Enclosing the natural occupation numbers of triplet GaAs

GaAs has a bond of 2.59 Å, with z pointing from Ga to As. Ĥ is the Coulomb Hamiltonian of 8 electrons (56 more are frozen) in 8 orbitals: 13σ² 14σ² 15σ² 7π² of Hartree–Fock (ROHF) in cc-pVTZ, and the 3 virtual combinations closest to the STO-3G space. Its rounded integrals define a finite-basis problem, not the continuum one. Energies are in mEh, with totals counted from E(ROHF) = −4157.526 Eh. The spin-averaged Fock levels are 13σ −699 (87% on As), 14σ −448 (73% on Ga), 15σ −271, 7π −148 (94% on As), 8π 122 (94% on Ga) and 16σ 264 (65% on Ga). Percentages are uncertified weights of orbitals on atoms and, below, of vectors in excitations i → a of the ROHF determinant (only the largest are listed).

ψ is the lowest of 584 ³A₂ states (in C₂v), and n₁ ≥ … ≥ n₈ are the eigenvalues of its spin-summed one-electron density matrix. Given sharp floors L under its energy and β under the next level, bound them from the energies E and occupations of trial states φ: configuration interaction truncated by excitation rank. Bounds are rounded outwards. Widths are taken from the printed bounds; other table entries, intermediate steps and diagnostics use unrounded values.

As an exception, sums of occupations come from their rounded bounds. The margin (±) from Weyl's inequality is rounded up.

The second ³A₂ level (87% 15σ² → 7π 8π), rounded down, is β = 132. A verified Cholesky factorization of Ĥ − β plus a rank-one term proves that only ψ lies below it (this step needs the whole matrix, and is not timed below). A converged Temple bound gives L ≈ −37.3093. By Eckart, the angle between φ and ψ has sin²θ ≤ (E − L)/(β − L). Half of any orbital's occupation is a probability, sin²α, and no measurement separates two states by more than their angle, so α moves by at most θ. By min–max this holds for each n_k.

CISD lies 1.3254 above L, so θ ≤ arcsin √(1.3254/169.309) ≈ 0.08860. Its n₆ = 0.0333 has α = 0.1294, so ψ's lies between 2 sin²(0.1294 − θ) and 2 sin²(0.1294 + θ), in [0.003, 0.094]. Its n₃ = 1.9313 has α = 1.3844, so ψ's lies between 2 sin²(1.3844 − θ) and 2 sin²(1.3844 + θ), in [1.852, 1.981]. Weyl's inequality with the trace distance gives only n₆ = 0.0333 ± 0.177, which does not even prove it positive. The last column divides by the uncertified true n₆ = 0.0362.
φ | dimension | ms to find φ | E − L | θ ≤ | true θ (uncertified) | n₃ of φ | of ψ | n₆ of φ | of ψ | width/n₆
ROHF | 1 | <0.1 | 37.3 | 0.489 | 0.24 | 2 | [1.559, 2] | 0 | [0, 0.441] | 12
CIS | 12 | 0.4 | 35.4 | 0.475 | 0.23 | 1.9954 | [1.501, 2] | 0.0046 | [0, 0.499] | 14
CISD | 91 | 1 | 1.33 | 0.0886 | 0.036 | 1.9313 | [1.852, 1.981] | 0.0333 | [0.003, 0.094] | 2.5
CISDT | 280 | 6 | 0.622 | 0.0607 | 0.022 | 1.9300 | [1.878, 1.968] | 0.0345 | [0.010, 0.074] | 1.8
CISDTQ | 496 | 22 | 0.00808 | 0.00691 | 0.0021 | 1.9268 | [1.921, 1.932] | 0.0361 | [0.0325, 0.0400] | 0.21
CISDTQ5 | 580 | 35 | 7.14×10⁻⁵ | 0.000650 | 0.00017 | 1.9268 | [1.92631, 1.92729] | 0.0362 | [0.03581, 0.03652] | 0.020

With CISDTQ5's θ ≤ 0.000650:
occupation | φ's natural orbital | in φ | α | in ψ
n₁ | 84% 13σ | 1.99585 | 1.52521 | [1.99572, 1.99597]
n₂ | 52% 15σ | 1.97419 | 1.45695 | [1.97389, 1.97449]
n₃ | 57% 14σ | 1.92680 | 1.37830 | [1.92631, 1.92729]
n₄, n₅ | 100% 7π | 0.99907 | 0.78493 | [0.9977, 1.0004]
n₆, n₇ | 100% 8π | 0.03617 | 0.13488 | [0.03581, 0.03652]
n₈ | 100% 16σ | 0.03269 | 0.12819 | [0.03235, 0.03302]

The weak occupations, from n₆ on, add up to [0.1039, 0.1061], while 8 less the others gives [0.1014, 0.1087]. Between 0.02 and 1.98, a common rule for choosing active orbitals, lie n₂ to n₈, and provably no others. Lowering L by 0.1 would widen n₆ to [0.024, 0.051], by 1 to [0.006, 0.089] and by 10 to [0, 0.266].